# Completing a square for each off-diagonal term: 5 electrons in 4 orbitals of BeCl²⁺ at 2.30 Å

BeCl²⁺, with its nuclei 2.30 Å apart along z. We keep 5 electrons in 4 atom-centred combinations of ROHF/cc-pVDZ orbitals of the doublet, and freeze the other 14. They are 1 = sp(Be→Cl), 2 = sp(Cl→Be), 3 = px(Cl), 4 = py(Cl). Only the Coulomb integrals (pp|qq) and the larger exchange integrals (pq|pq) are kept, and the mean field of the others is included in h.

H = Σ h_pq E_pq + ½ Σ (pq|rs) (E_pq E_rs − δ_qr E_ps), where E_pq = a†_p↑ a_q↑ + a†_p↓ a_q↓. It is defined by these rounded integrals, in units of 10 millihartree, with h_pq = h_qp and (pq|rs) = (qp|rs) = (rs|pq). Any others are zero.
h11 = −203, h22 = −311, h33 = −287, h44 = −289, h12 = −20
(11|11) = 46, (11|22) = 34, (11|33) = 28, (11|44) = 28, (22|22) = 65, (22|33) = 51, (22|44) = 52, (33|33) = 54, (33|44) = 49, (44|44) = 56
(23|23) = 5, (24|24) = 5, (34|34) = 3

Proved bounds are rounded outwards, the gaps between them come from the printed numbers, and a number after “at most” is rounded up. Means, estimates and other approximate numbers below are rounded one at a time, so a list of them can miss its exact total in the last digit, and one that shows as zero may just be small. The bounds and gains that are used to compare choices come from unrounded coefficients, so a proof with rounded ones can differ from them. Choices that are combined are tuned again together, so their gains do not simply add.

The aim is to bound the lowest energy E with three up and two down electrons from below, by using the Cauchy–Schwarz inequality to trade every term that moves electrons for terms that only count them.

## A trial state

H is small enough to diagonalize numerically, so we use the ground state and its energy to choose a short trial state, allowing up to nine configurations and 30 determinants in all. For an upper bound, mix these configurations, where |022↑⟩ means a†_2↑ a†_2↓ a†_3↑ a†_3↓ a†_4↑ acting on the vacuum, and so on:
φ1 = |022↑⟩
φ2 = |↑↓2↑⟩ − |↓↑2↑⟩
φ3 = |202↑⟩
φ4 = |220↑⟩
The determinant |022↑⟩ has the energy −2·311 − 2·287 − 289 + 65 + 54 + 4·51 + 2·52 + 2·49 − 2·5 − 5 − 3 = −978. By the Slater–Condon rules, the lower triangle of ⟨φi|H + 978|φj⟩ is
φ1: 0
φ2: −40, 29
φ3: 0, −40, 72
φ4: 0, 0, 5, 63
Take ψ = 50 φ1 + 32 φ2 + 13 φ3 − φ4. Then ⟨ψ|H + 978|ψ⟩ = −119483 and ⟨ψ|ψ⟩ = 4718, so E ≤ −978 − 119483/4718 ≤ −1003.32.

## The terms to pay for

Write a1 = a_1↑ and b1 = a_1↓, x1 = a1†a1 and y1 = b1†b1 for their occupations, x1′ = 1 − x1, and so on. Let D be the part of H that is diagonal in these occupations. Measured from −978, D has the values
|022↑⟩ 0, |02↑2⟩ 2, |↓2↑↑⟩ 8, |↑2↓↑⟩ 11, |↑2↑↓⟩ 11, |0↑22⟩ 11, |↓↑2↑⟩ 12, |↓↑↑2⟩ 13, |↑220⟩ 16, |↑↓2↑⟩ 17, |↑↑2↓⟩ 17, |↑202⟩ 18, |↑↓↑2⟩ 18, |↑↑↓2⟩ 18, |↑022⟩ 35, |2↑↓↑⟩ 58, |2↑↑↓⟩ 58, |2↓↑↑⟩ 60, |22↑0⟩ 63, |220↑⟩ 63, |2↑20⟩ 64, |2↑02⟩ 64, |202↑⟩ 72, |20↑2⟩ 72

The amplitude of a single hop can depend on the other occupations. Wherever the hop can act, we can rewrite it by using x + x′ = 1 and the fixed numbers of electrons: the x′ add up to 1 and the y add up to 2. We choose the form whose pieces will be cheapest, which usually means factors that are rarely 1 in ψ:
a2†a1: −20 becomes −20 y1′ − 20 y1
b2†b1: −20 becomes −20 x1′ − 20 x2′ − 20 x3′ − 20 x4′

The rest of H is then Σ t (X + X†), with these terms.

| term | X | t | 2t ⟨X⟩ in ψ |
| --- | --- | --- | --- |
| 1 | a2†b3†b2a3 | 5 | 0.00 |
| 2 | a2†b4†b2a4 | 5 | 0.00 |
| 3 | a3†b3†b2a2 | 5 | −0.03 |
| 4 | a3†b4†b3a4 | 3 | 0.00 |
| 5 | a4†b4†b2a2 | 5 | 0.00 |
| 6 | a4†b4†b3a3 | 3 | 0.00 |
| 7 | y1a2†a1 | −20 | −3.53 |
| 8 | y1′a2†a1 | −20 | −13.57 |
| 9 | x1′b2†b1 | −20 | −13.57 |
| 10 | x2′b2†b1 | −20 | −3.53 |
| 11 | x3′b2†b1 | −20 | 0.00 |
| 12 | x4′b2†b1 | −20 | 0.00 |

## Choosing how to factor each term

If X = ±A†B, and α and β are positive with αβ ≥ t², then
α A†A + β B†B + t (X + X†) = (αA ± tB)†(αA ± tB)/α + (β − t²/α) B†B ≥ 0.
So the term can be traded for −α A†A − β B†B, which is diagonal. In a state where these two have the means p and q, the best ratio is α/β = q/p, and the trade costs 2|t| √(pq). We want the factoring with the smallest pq, among those with at most two fermion operators in each factor. To estimate p and q, use ψ, adding 0.001 to the probability of every determinant, without normalizing again, so that none is free.

Term 2, a2†b4†b2a4:
(b4a2)†(b2a4): ⟨x2y4⟩ ≈ 0.009 and ⟨x4y2⟩ ≈ 0.756, which costs about 0.82
−(b2†a2)†(b4†a4): ⟨x2y2′⟩ ≈ 0.226 and ⟨x4y4′⟩ ≈ 1.009, which costs about 4.78
(a4†a2)†(b4†b2): ⟨x2x4′⟩ ≈ 0.006 and ⟨y2y4′⟩ ≈ 0.755, which costs about 0.67
(b2†b4)†(a2†a4): ⟨y2′y4⟩ ≈ 0.008 and ⟨x2′x4⟩ ≈ 0.259, which costs about 0.46
−(a4†b4)†(a2†b2): ⟨x4′y4⟩ ≈ 0.003 and ⟨x2′y2⟩ ≈ 0.220, which costs about 0.26
(a4†b2†)†(a2†b4†): ⟨x4′y2′⟩ ≈ 0.003 and ⟨x2′y4′⟩ ≈ 0.256, which costs about 0.28
Take −(a4†b4)†(a2†b2).

Term 8, y1′a2†a1:
(b1†a2)†(b1†a1): ⟨x2y1′⟩ ≈ 0.539 and ⟨x1y1′⟩ ≈ 0.226, which costs about 13.96
−(a1†b1†)†(a2†b1†): ⟨x1′y1′⟩ ≈ 0.533 and ⟨x2′y1′⟩ ≈ 0.220, which costs about 13.70
(y1′)†(a2†a1): ⟨y1′⟩ ≈ 0.759 and ⟨x1x2′⟩ ≈ 0.259, which costs about 17.73
(a1†a2)†(y1′): ⟨x1′x2⟩ ≈ 0.753 and ⟨y1′⟩ ≈ 0.759, which costs about 30.24
Take −(a1†b1†)†(a2†b1†).

Term 9, x1′b2†b1:
(a1†b2)†(a1†b1): ⟨x1′y2⟩ ≈ 0.533 and ⟨x1′y1⟩ ≈ 0.220, which costs about 13.70
−(a1†b1†)†(a1†b2†): ⟨x1′y1′⟩ ≈ 0.533 and ⟨x1′y2′⟩ ≈ 0.220, which costs about 13.70
(x1′)†(b2†b1): ⟨x1′⟩ ≈ 0.753 and ⟨y1y2′⟩ ≈ 0.261, which costs about 17.73
(b1†b2)†(x1′): ⟨y1′y2⟩ ≈ 0.755 and ⟨x1′⟩ ≈ 0.753, which costs about 30.16
Take (a1†b2)†(a1†b1).

Term 11, x3′b2†b1:
(a3†b2)†(a3†b1): ⟨x3′y2⟩ ≈ 0.0032 and ⟨x3′y1⟩ ≈ 0.0032, which costs about 0.13
−(a3†b1†)†(a3†b2†): ⟨x3′y1′⟩ ≈ 0.003 and ⟨x3′y2′⟩ ≈ 0.003, which costs about 0.12
(x3′)†(b2†b1): ⟨x3′⟩ ≈ 0.0062 and ⟨y1y2′⟩ ≈ 0.2609, which costs about 1.61
(b1†b2)†(x3′): ⟨y1′y2⟩ ≈ 0.7549 and ⟨x3′⟩ ≈ 0.0062, which costs about 2.74
Take −(a3†b1†)†(a3†b2†).

## Balancing the squares

Factor the other terms by the same rule. The bound will be the lowest value of what is left of D, so no determinant may be lowered too far. Each proof is tuned with a small margin for rounding and a slight preference for small α and β, which can lower its bound a little. With the ratios that suit ψ, |↑2↑↓⟩ would be left at about −59.8. Shifting the ratios numerically, to make the lowest value as high as possible, gives these.

| term | t | X | α A†A | β B†B | slack in ψ |
| --- | --- | --- | --- | --- | --- |
| 1 | 5 | (a3†b2†)†(a2†b3†) | 15.1 x3′y2′ | 1.66 x2′y3′ | 0.00 |
| 2 | 5 | −(a4†b4)†(a2†b2) | 34 x4′y4 | 0.74 x2′y2 | 0.16 |
| 3 | 5 | (a2†b2†)†(a3†b3†) | 5 x2′y2′ | 5 x3′y3′ | 0.15 |
| 4 | 3 | −(a4†b4)†(a3†b3) | 6.8 x4′y4 | 1.33 x3′y3 | 0.00 |
| 5 | 5 | −(a2†b4)†(a4†b2) | 13.7 x2′y4 | 1.83 x4′y2 | 0.00 |
| 6 | 3 | −(a3†b4)†(a4†b3) | 0.65 x3′y4 | 14 x4′y3 | 0.00 |
| 7 | −20 | −(a1†b1)†(a2†b1) | 7.08 x1′y1 | 56.5 x2′y1 | 0.03 |
| 8 | −20 | −(a1†b1†)†(a2†b1†) | 19.14 x1′y1′ | 20.9 x2′y1′ | 1.11 |
| 9 | −20 | (a1†b2)†(a1†b1) | 20 x1′y2 | 20 x1′y1 | 1.37 |
| 10 | −20 | (a2†b2)†(a2†b1) | 20 x2′y2 | 20 x2′y1 | 1.53 |
| 11 | −20 | −(a3†b1†)†(a3†b2†) | 20 x3′y1′ | 20 x3′y2′ | 0.00 |
| 12 | −20 | (a4†b2)†(a4†b1) | 7.17 x4′y2 | 55.8 x4′y1 | 0.00 |

What is left of D is
|022↑⟩ −39.14, |02↑2⟩ −37.14, |↓2↑↑⟩ −39.08, |↑2↓↑⟩ −10.33, |↑2↑↓⟩ −38.8, |0↑22⟩ −8.14, |↓↑2↑⟩ −15.08, |↓↑↑2⟩ −14.08, |↑220⟩ −7, |↑↓2↑⟩ −24.64, |↑↑2↓⟩ −37.8, |↑202⟩ −7.65, |↑↓↑2⟩ −39, |↑↑↓2⟩ −39.08, |↑022⟩ −4.6, |2↑↓↑⟩ 21.57, |2↑↑↓⟩ −38.6, |2↓↑↑⟩ −38.9, |22↑0⟩ −1.8, |220↑⟩ 58, |2↑20⟩ −5.8, |2↑02⟩ 23.25, |202↑⟩ −9.5, |20↑2⟩ −24.86
Its lowest value gives E ≥ −978 − 39.14 = −1017.14. That is at most 13.82 below the upper bound. The slacks in the table account for 4.35, and determinants that are left above the lowest for 9.45. Rounding accounts for the remaining 0.02.

## Looking for better squares

No ratios can do much better with these squares, because they can't rule out a mixture of determinants with about these probabilities, in which the terms lower the energy by as much as the squares allow:
|022↑⟩ 0.00024, |↓2↑↑⟩ 0.876, |↑2↑↓⟩ 0.0016, |↑↑2↓⟩ 0.00048, |↑↓↑2⟩ 0.00022, |↑↑↓2⟩ 0.012, |2↑↑↓⟩ 0.00021, |2↓↑↑⟩ 0.109
These are rounded, and any under 0.000001 are left out, so they may not add up to exactly 1.

A new square can help only if it rules that mixture out.
- Another factoring can help only if its pq is smaller for the mixture.
- Putting 1 = a†a + aa† between A† and B, for any spin orbital, gives factors with one more fermion operator, which lower fewer determinants.
- A square of two products lets its term lower the energy, whatever its sign in ψ. If the term doesn't really lower the energy, add a third product that cancels the other two on ψ. Its cross terms change other terms' coefficients.

For each term, we scan all the other factorings, and all the ways to insert 1 just once in its present factoring, to find which cost least for the mixture. We also scan the terms' factors for a third product that cancels well. The candidates are the most promising few of each kind, judged by their costs and by the terms' signs in ψ.

With the best unrounded ratios, the squares so far give about −1017.06. Here are the candidates that the scan picks, with costs from the unrounded probabilities, and each with the rise from that when all the ratios are balanced again (computed, not proved).
1. Factor some of term 9 as −(a1†b1†)†(a1†b2†). Its cost for the mixture goes from 35.05 to 0.00. Rise: 10.44.
2. Insert y2 + y2′ in term 9, for (y2a1†)†(a1†b2†b1). Its cost for the mixture goes from 35.05 to 0.00. Rise: 10.44.
3. Factor some of term 10 as −(a2†b1†)†(a2†b2†). Its cost for the mixture goes from 4.37 to 0.00. Rise: 2.57.
4. Insert y2 + y2′ in term 10, for (y2a2†)†(a2†b2†b1). Its cost for the mixture goes from 4.37 to 0.00. Rise: 1.98.
5. Insert y1 + y1′ in term 11, for (y1′a3†)†(a3†b2†b1). Its cost for the mixture goes from 0.48 to 0.00. Rise: 0.13.
We add them in turn, largest rise first, and keep up to four that each gain more than 0.03 plus 6% of the gap to the upper bound, both alone and on top of those already kept. If together they close less than 15% of that gap, we keep none.
Take candidates 1 and 3, for a bound of about −1005.73. The other large rises overlap with these.

What can't be ruled out now is a mixture of determinants with about these probabilities, in which the terms lower the energy by as much as the squares allow:
|022↑⟩ 0.332, |↑2↑↓⟩ 0.030, |↓↑2↑⟩ 0.143, |↑220⟩ 0.0021, |↑↑2↓⟩ 0.0019, |↑202⟩ 0.0012, |↑↓↑2⟩ 0.177, |↑↑↓2⟩ 0.279, |2↑↑↓⟩ 0.0029, |20↑2⟩ 0.031
These are rounded, and any under 0.000001 are left out, so they may not add up to exactly 1.

With the best unrounded ratios, the squares so far give about −1005.73. Here are the candidates that the scan picks, with costs from the unrounded probabilities, and each with the rise from that when all the ratios are balanced again (computed, not proved).
1. Factor some of term 2 as (a4†b2†)†(a2†b4†). Its cost for the mixture goes from 0.78 to 0.00. Rise: 0.60.
2. Insert y3 + y3′ in term 7, for −(a1†b3b1)†(a2†b3b1) − (a1†b3†b1)†(a2†b3†b1). Its cost for the mixture goes from 2.66 to 0.00. Rise: 0.14.
3. Insert y3 + y3′ in term 8, for −(a1†b1†b3)†(a2†b1†b3) − (a1†b1†b3†)†(a2†b1†b3†). Its cost for the mixture goes from 9.69 to 0.00. Rise: 0.61.
4. Factor some of term 11 as (a3†b2)†(a3†b1). Its cost for the mixture goes from 11.19 to 0.00. Rise: 1.62.
5. Insert y1 + y1′ in term 11, for (y1′a3†)†(a3†b2†b1). Its cost for the mixture goes from 11.19 to 0.00. Rise: 1.55.
Take candidates 1, 3 and 4, for a bound of about −1003.61. The other large rises overlap with these.

We allow only two rounds, so we stop here.

## The improved proof

| term | t | X | α A†A | β B†B | slack in ψ |
| --- | --- | --- | --- | --- | --- |
| 1 | 5 | (a3†b2†)†(a2†b3†) | 31 x3′y2′ | 0.81 x2′y3′ | 0.00 |
| 2 | 5 | (a4†b2†)†(a2†b4†) | 39 x4′y2′ | 0.65 x2′y4′ | 0.16 |
| 3 | 5 | (a2†b2†)†(a3†b3†) | 0.97 x2′y2′ | 25.8 x3′y3′ | 0.01 |
| 4 | 3 | −(a4†b4)†(a3†b3) | 1.07 x4′y4 | 8.42 x3′y3 | 0.00 |
| 5 | 5 | −(a2†b4)†(a4†b2) | 0.96 x2′y4 | 26.2 x4′y2 | 0.00 |
| 6 | 3 | −(a3†b4)†(a4†b3) | 3.73 x3′y4 | 2.42 x4′y3 | 0.00 |
| 7 | −20 | −(a1†b1)†(a2†b1) | 8.02 x1′y1 | 49.9 x2′y1 | 0.00 |
| 8 | −20 | −(a1†b1†b3)†(a2†b1†b3) | 12.13 x1′y1′y3 | 33 x2′y1′y3 | 0.02 |
| 8 | −20 | −(a1†b1†b3†)†(a2†b1†b3†) | 14.14 x1′y1′y3′ | 28.3 x2′y1′y3′ | 0.00 |
| 9 | −10.3 | (a1†b2)†(a1†b1) | 6.98 x1′y2 | 15.2 x1′y1 | 0.01 |
| 9 | −9.7 | −(a1†b1†)†(a1†b2†) | 6.58 x1′y1′ | 14.3 x1′y2′ | 0.01 |
| 10 | −11.6 | (a2†b2)†(a2†b1) | 5.2 x2′y2 | 25.9 x2′y1 | 0.01 |
| 10 | −8.4 | −(a2†b1†)†(a2†b2†) | 3.76 x2′y1′ | 18.8 x2′y2′ | 0.01 |
| 11 | −20 | (a3†b2)†(a3†b1) | 14.09 x3′y2 | 28.4 x3′y1 | 0.01 |
| 12 | −20 | (a4†b2)†(a4†b1) | 9.26 x4′y2 | 43.2 x4′y1 | 0.00 |

What is left of D is
|022↑⟩ −25.69, |02↑2⟩ −25.7, |↓2↑↑⟩ −22.2, |↑2↓↑⟩ −11.51, |↑2↑↓⟩ −25.53, |0↑22⟩ −22.01, |↓↑2↑⟩ −25.52, |↓↑↑2⟩ −24.52, |↑220⟩ −21.88, |↑↓2↑⟩ −25.61, |↑↑2↓⟩ −25.49, |↑202⟩ −25.62, |↑↓↑2⟩ −21.03, |↑↑↓2⟩ −25.15, |↑022⟩ −22.49, |2↑↓↑⟩ −9.82, |2↑↑↓⟩ −25.27, |2↓↑↑⟩ −22.46, |22↑0⟩ −15.66, |220↑⟩ −5.29, |2↑20⟩ −20.62, |2↑02⟩ −24.93, |202↑⟩ −24.22, |20↑2⟩ −25.34
Its lowest value gives E ≥ −978 − 25.7 = −1003.7. That is at most 0.38 below the upper bound. The slacks in the table account for 0.24, and determinants that are left above the lowest for 0.12. Rounding accounts for the remaining 0.02.

## Result

So −1003.70 ≤ E ≤ −1003.32 is proved for this Hamiltonian. The window is 0.38 wide (about 3.8 millihartree), against the 25.32 by which the upper bound lies below the lowest determinant. Diagonalizing in floating point gives E ≈ −1003.51, which isn't part of the proof.

# The same method for one N–H σ bond and two lone pairs of serine

Serine (C₃H₇NO₃, SMILES OCC(N)C(=O)O, with its heavy atoms numbered from the left). Bond lengths in Å: N–H12 1.01. We keep 6 electrons in 4 atom-centred combinations of RHF/6-31G orbitals, and freeze the other 50. They are 1 = sp(N→H12), 2 = s(H12), 3 = p(O7), 4 = sp(N). Only the Coulomb integrals (pp|qq) and the larger exchange integrals (pq|pq) are kept, and the mean field of the others is included in h. Off-diagonal elements of h that are smaller than 20 millihartree are dropped.

H = Σ h_pq E_pq + ½ Σ (pq|rs) (E_pq E_rs − δ_qr E_ps), where E_pq = a†_p↑ a_q↑ + a†_p↓ a_q↓. It is defined by these rounded integrals, in units of 5 millihartree, with h_pq = h_qp and (pq|rs) = (qp|rs) = (rs|pq). Any others are zero.
h11 = −578, h22 = −418, h33 = −419, h44 = −522, h12 = −88, h14 = −13, h24 = −11
(11|11) = 186, (11|22) = 105, (11|33) = 40, (11|44) = 130, (22|22) = 161, (22|33) = 44, (22|44) = 75, (33|33) = 144, (33|44) = 37, (44|44) = 142
(14|14) = 12

The aim is to bound the lowest energy E with three up and three down electrons from below, by using the Cauchy–Schwarz inequality to trade every term that moves electrons for terms that only count them.

## A trial state

H is small enough to diagonalize numerically, so we use the ground state and its energy to choose a short trial state, allowing up to nine configurations and 30 determinants in all. For an upper bound, mix these configurations, where |↑↓22⟩ means a†_1↑ a†_2↓ a†_3↑ a†_3↓ a†_4↑ a†_4↓ acting on the vacuum, and so on:
φ1 = |↑↓22⟩ − |↓↑22⟩
φ2 = |2022⟩
φ3 = |0222⟩
The determinant |↑↓22⟩ has the energy −578 − 418 − 2·419 − 2·522 + 144 + 142 + 105 + 2·40 + 2·130 + 2·44 + 2·75 + 4·37 − 12 = −1773. By the Slater–Condon rules, the lower triangle of ⟨φi|H + 1773|φj⟩ is
φ1: 0
φ2: −176, 11
φ3: −176, 0, 126
Take ψ = 46 φ1 + 50 φ2 + 29 φ3. Then ⟨ψ|H + 1773|ψ⟩ = −1145702 and ⟨ψ|ψ⟩ = 7573, so E ≤ −1773 − 1145702/7573 ≤ −1924.28.

## The terms to pay for

The ground state can be taken even or odd under reversing all spins. Then a term and its mirror image have the same mean, so we add their coefficients, and we average over each determinant and its mirror image. Measured from −1773, D has the values
|↑↓22⟩ 0, |2022⟩ 11, |2↑2↓⟩ 24, |2↑↓2⟩ 118, |↑22↓⟩ 124, |0222⟩ 126, |↑2↓2⟩ 159, |2220⟩ 190, |22↑↓⟩ 210, |2202⟩ 442

The amplitude of a single hop can depend on the other occupations. Wherever the hop can act, we can rewrite it by using x + x′ = 1 and the fixed numbers of electrons: the x′ add up to 1 and the y′ add up to 1. We choose the form whose pieces will be cheapest, which usually means factors that are rarely 1 in ψ:
a2†a1: −176 becomes −176 y1′ − 176 y1
a4†a1: −26 becomes −26 y1′ − 26 y2′ − 26 y3′ − 26 y4′
a4†a2: −22 becomes −22 y1′ − 22 y2′ − 22 y3′ − 22 y4′

The rest of H is then Σ t (X + X†), with these terms.

| term | X | t | 2t ⟨X⟩ in ψ |
| --- | --- | --- | --- |
| 1 | a1†b4†b1a4 | 12 | 0.00 |
| 2 | a4†b4†b1a1 | 12 | 0.00 |
| 3 | y1a2†a1 | −176 | −106.91 |
| 4 | y1′a2†a1 | −176 | −62.01 |
| 5 | y1′a4†a1 | −26 | 0.00 |
| 6 | y2′a4†a1 | −26 | 0.00 |
| 7 | y3′a4†a1 | −26 | 0.00 |
| 8 | y4′a4†a1 | −26 | 0.00 |
| 9 | y1′a4†a2 | −22 | 0.00 |
| 10 | y2′a4†a2 | −22 | 0.00 |
| 11 | y3′a4†a2 | −22 | 0.00 |
| 12 | y4′a4†a2 | −22 | 0.00 |

## Choosing how to factor each term

Term 2, a4†b4†b1a1:
(b4a4)†(b1a1): ⟨x4y4⟩ ≈ 1.009 and ⟨x1y1⟩ ≈ 0.339, which costs about 14.04
−(b1†a4)†(b4†a1): ⟨x4y1′⟩ ≈ 0.393 and ⟨x1y4′⟩ ≈ 0.003, which costs about 0.82
(a1†a4)†(b4†b1): ⟨x1′x4⟩ ≈ 0.394 and ⟨y1y4′⟩ ≈ 0.004, which costs about 0.95
(b1†b4)†(a4†a1): ⟨y1′y4⟩ ≈ 0.394 and ⟨x1x4′⟩ ≈ 0.004, which costs about 0.95
−(a1†b4)†(a4†b1): ⟨x1′y4⟩ ≈ 0.393 and ⟨x4′y1⟩ ≈ 0.003, which costs about 0.82
(a1†b1†)†(a4†b4†): ⟨x1′y1′⟩ ≈ 0.112 and ⟨x4′y4′⟩ ≈ 0.001, which costs about 0.25
Take (a1†b1†)†(a4†b4†).

Term 3, y1a2†a1:
(b1a2)†(b1a1): ⟨x2y1⟩ ≈ 0.2884 and ⟨x1y1⟩ ≈ 0.3391, which costs about 110.08
−(a1†b1)†(a2†b1): ⟨x1′y1⟩ ≈ 0.28241 and ⟨x2′y1⟩ ≈ 0.33312, which costs about 107.97
(y1)†(a2†a1): ⟨y1⟩ ≈ 0.62153 and ⟨x1x2′⟩ ≈ 0.61353, which costs about 217.37
(a1†a2)†(y1): ⟨x1′x2⟩ ≈ 0.39447 and ⟨y1⟩ ≈ 0.62153, which costs about 174.29
Take −(a1†b1)†(a2†b1).

Term 4, y1′a2†a1:
(b1†a2)†(b1†a1): ⟨x2y1′⟩ ≈ 0.11405 and ⟨x1y1′⟩ ≈ 0.28241, which costs about 63.17
−(a1†b1†)†(a2†b1†): ⟨x1′y1′⟩ ≈ 0.112052 and ⟨x2′y1′⟩ ≈ 0.280414, which costs about 62.40
(y1′)†(a2†a1): ⟨y1′⟩ ≈ 0.3945 and ⟨x1x2′⟩ ≈ 0.6135, which costs about 173.17
(a1†a2)†(y1′): ⟨x1′x2⟩ ≈ 0.39447 and ⟨y1′⟩ ≈ 0.39447, which costs about 138.85
Take −(a1†b1†)†(a2†b1†).

Term 6, y2′a4†a1:
(b2†a4)†(b2†a1): ⟨x4y2′⟩ ≈ 0.613 and ⟨x1y2′⟩ ≈ 0.333, which costs about 23.49
−(a1†b2†)†(a4†b2†): ⟨x1′y2′⟩ ≈ 0.280 and ⟨x4′y2′⟩ ≈ 0.001, which costs about 0.87
(y2′)†(a4†a1): ⟨y2′⟩ ≈ 0.614 and ⟨x1x4′⟩ ≈ 0.004, which costs about 2.58
(a1†a4)†(y2′): ⟨x1′x4⟩ ≈ 0.394 and ⟨y2′⟩ ≈ 0.614, which costs about 25.58
Take −(a1†b2†)†(a4†b2†).

Term 10, y2′a4†a2:
(b2†a4)†(b2†a2): ⟨x4y2′⟩ ≈ 0.6125 and ⟨x2y2′⟩ ≈ 0.2824, which costs about 18.30
−(a2†b2†)†(a4†b2†): ⟨x2′y2′⟩ ≈ 0.331 and ⟨x4′y2′⟩ ≈ 0.001, which costs about 0.80
(y2′)†(a4†a2): ⟨y2′⟩ ≈ 0.614 and ⟨x2x4′⟩ ≈ 0.004, which costs about 2.18
(a2†a4)†(y2′): ⟨x2′x4⟩ ≈ 0.61353 and ⟨y2′⟩ ≈ 0.61353, which costs about 27.00
Take −(a2†b2†)†(a4†b2†).

## Balancing the squares

Factor the other terms by the same rule. With the ratios that suit ψ, |2↑2↓⟩ would be left at about −485.9. Shifting the ratios numerically, to make the lowest value as high as possible, gives these.

| term | t | X | α A†A | β B†B | slack in ψ |
| --- | --- | --- | --- | --- | --- |
| 1 | 12 | (a4†b1†)†(a1†b4†) | 12 x4′y1′ | 12 x1′y4′ | 0.00 |
| 2 | 12 | (a1†b1†)†(a4†b4†) | 0.89 x1′y1′ | 162 x4′y4′ | 0.10 |
| 3 | −176 | −(a1†b1)†(a2†b1) | 191 x1′y1 | 162.18 x2′y1 | 0.00 |
| 4 | −176 | −(a1†b1†)†(a2†b1†) | 276 x1′y1′ | 112.24 x2′y1′ | 0.01 |
| 5 | −26 | −(a1†b1†)†(a4†b1†) | 4.73 x1′y1′ | 143 x4′y1′ | 0.53 |
| 6 | −26 | −(a1†b2†)†(a4†b2†) | 6.63 x1′y2′ | 102 x4′y2′ | 1.85 |
| 7 | −26 | −(a1†b3†)†(a4†b3†) | 26 x1′y3′ | 26 x4′y3′ | 0.00 |
| 8 | −26 | −(a1†b4†)†(a4†b4†) | 10.58 x1′y4′ | 63.9 x4′y4′ | 0.00 |
| 9 | −22 | −(a2†b1†)†(a4†b1†) | 2.55 x2′y1′ | 190 x4′y1′ | 0.71 |
| 10 | −22 | −(a2†b2†)†(a4†b2†) | 5.27 x2′y2′ | 92 x4′y2′ | 1.74 |
| 11 | −22 | −(a2†b3†)†(a4†b3†) | 22 x2′y3′ | 22 x4′y3′ | 0.00 |
| 12 | −22 | −(a2†b4†)†(a4†b4†) | 4.07 x2′y4′ | 119 x4′y4′ | 0.00 |

What is left of D is
|↑↓22⟩ −156.21, |2022⟩ −156.45, |2↑2↓⟩ −156.125, |2↑↓2⟩ 25.91, |↑22↓⟩ −155.29, |0222⟩ −155.62, |↑2↓2⟩ 50.5, |2220⟩ −154.9, |22↑↓⟩ 186, |2202⟩ 442
Its lowest value gives E ≥ −1773 − 156.45 = −1929.45. That is at most 5.17 below the upper bound. The slacks in the table account for 4.94, and determinants that are left above the lowest for 0.23.

## Looking for better squares

No ratios can do much better with these squares, because they can't rule out a mixture of determinants with about these probabilities, each including its mirror image, in which the terms lower the energy by as much as the squares allow:
|↑↓22⟩ 0.541, |2022⟩ 0.306, |2↑2↓⟩ 0.035, |↑22↓⟩ 0.0072, |0222⟩ 0.110, |2220⟩ 0.00059
These are rounded, and any under 0.000001 are left out, so they may not add up to exactly 1.

With the best unrounded ratios, the squares so far give about −1929.20. Here are the candidates that the scan picks, with costs from the unrounded probabilities, and each with the rise from that when all the ratios are balanced again (computed, not proved).
1. Insert y2 + y2′ in term 3, for −(a1†b2b1)†(a2†b2b1) − (a1†b2†b1)†(a2†b2†b1). Its cost for the mixture goes from 104.91 to 104.15. Rise: 0.32.
2. Square a1†b1† + a4†b1† + 0.63 a2†b1† for term 5. That term's full cost for the mixture is 1.03, and it contributes 0.00 in ψ. Rise: 1.20.
3. Factor some of term 7 as (b3†a4)†(b3†a1). Its cost for the mixture goes from 0.00 to 0.00. Rise: 0.00.
4. Square a2†b1† + a4†b1† + 1.6 a1†b1† for term 9. That term's full cost for the mixture is 1.37, and it contributes 0.00 in ψ. Rise: 1.20.
5. Factor some of term 11 as (b3†a4)†(b3†a2). Its cost for the mixture goes from 0.00 to 0.00. Rise: 0.00.
Take candidate 2, for a bound of about −1928.00.

What can't be ruled out now is a mixture of determinants with about these probabilities, each including its mirror image, in which the terms lower the energy by as much as the squares allow:
|↑↓22⟩ 0.546, |2022⟩ 0.310, |2↑2↓⟩ 0.036, |↑22↓⟩ 0.00024, |0222⟩ 0.108, |2220⟩ 0.00043
These are rounded, and any under 0.000001 are left out, so they may not add up to exactly 1.

With the best unrounded ratios, the squares so far give about −1928.00. Here are the candidates that the scan picks, with costs from the unrounded probabilities, and each with the rise from that when all the ratios are balanced again (computed, not proved).
1. Insert y2 + y2′ in term 3, for −(a1†b2b1)†(a2†b2b1) − (a1†b2†b1)†(a2†b2†b1). Its cost for the mixture goes from 105.32 to 102.92. Rise: 1.00.
2. Factor some of term 7 as (b3†a4)†(b3†a1). Its cost for the mixture goes from 0.00 to 0.00. Rise: 0.00.
3. Square a2†b1† + a4†b1† + 1.6 a1†b1† for term 9. That term's full cost for the mixture is 0.25, and it contributes 0.00 in ψ. Rise: 0.00.
4. Factor some of term 11 as (b3†a4)†(b3†a2). Its cost for the mixture goes from 0.00 to 0.00. Rise: 0.00.
Take candidate 1, for a bound of about −1927.00.

We allow only two rounds, so we stop here.

## The improved proof

With |A|² = A†A, subtract
26|a1†b1† + a4†b1† + 0.63 a2†b1†|², which takes 26 x1′y1′ + 26 x4′y1′ + 10.3194 x2′y1′ from D
That leaves t = −159.62 for term 4, t = 0 for term 5 and t = −5.62 for term 9.

| term | t | X | α A†A | β B†B | slack in ψ |
| --- | --- | --- | --- | --- | --- |
| 1 | 12 | (a4†b1†)†(a1†b4†) | 12 x4′y1′ | 12 x1′y4′ | 0.00 |
| 2 | 12 | (a1†b1†)†(a4†b4†) | 0.75 x1′y1′ | 192 x4′y4′ | 0.08 |
| 3 | −176 | −(a1†b2b1)†(a2†b2b1) | 417 x1′y1y2 | 74.29 x2′y1y2 | 0.00 |
| 3 | −176 | −(a1†b2†b1)†(a2†b2†b1) | 191 x1′y1y2′ | 162.18 x2′y1y2′ | 0.00 |
| 4 | −159.62 | −(a1†b1†)†(a2†b1†) | 252 x1′y1′ | 101.11 x2′y1′ | 0.00 |
| 6 | −26 | −(a1†b2†)†(a4†b2†) | 4.7 x1′y2′ | 144 x4′y2′ | 1.31 |
| 7 | −26 | −(a1†b3†)†(a4†b3†) | 26 x1′y3′ | 26 x4′y3′ | 0.00 |
| 8 | −26 | −(a1†b4†)†(a4†b4†) | 13.5 x1′y4′ | 50.1 x4′y4′ | 0.00 |
| 9 | −5.62 | −(a2†b1†)†(a4†b1†) | 0.44 x2′y1′ | 73 x4′y1′ | 0.12 |
| 10 | −22 | −(a2†b2†)†(a4†b2†) | 3.67 x2′y2′ | 132 x4′y2′ | 1.21 |
| 11 | −22 | −(a2†b3†)†(a4†b3†) | 22 x2′y3′ | 22 x4′y3′ | 0.00 |
| 12 | −22 | −(a2†b4†)†(a4†b4†) | 4.84 x2′y4′ | 100 x4′y4′ | 0.00 |

What is left of D is
|↑↓22⟩ −153.7847, |2022⟩ −154.85, |2↑2↓⟩ −153.565, |2↑↓2⟩ 69.855, |↑22↓⟩ −152.75, |0222⟩ −152.75, |↑2↓2⟩ −62.5, |2220⟩ −152.1, |22↑↓⟩ 186, |2202⟩ 442
Its lowest value gives E ≥ −1773 − 154.85 = −1927.85. That is at most 3.57 below the upper bound. The slacks in the table account for 2.72, the squares of three products for 0.00, and determinants that are left above the lowest for 0.83. Rounding accounts for the remaining 0.02.

## Result

So −1927.85 ≤ E ≤ −1924.28 is proved for this Hamiltonian. The window is 3.57 wide (about 18 millihartree), against the 151.28 by which the upper bound lies below the lowest determinant. Diagonalizing in floating point gives E ≈ −1924.36, which isn't part of the proof.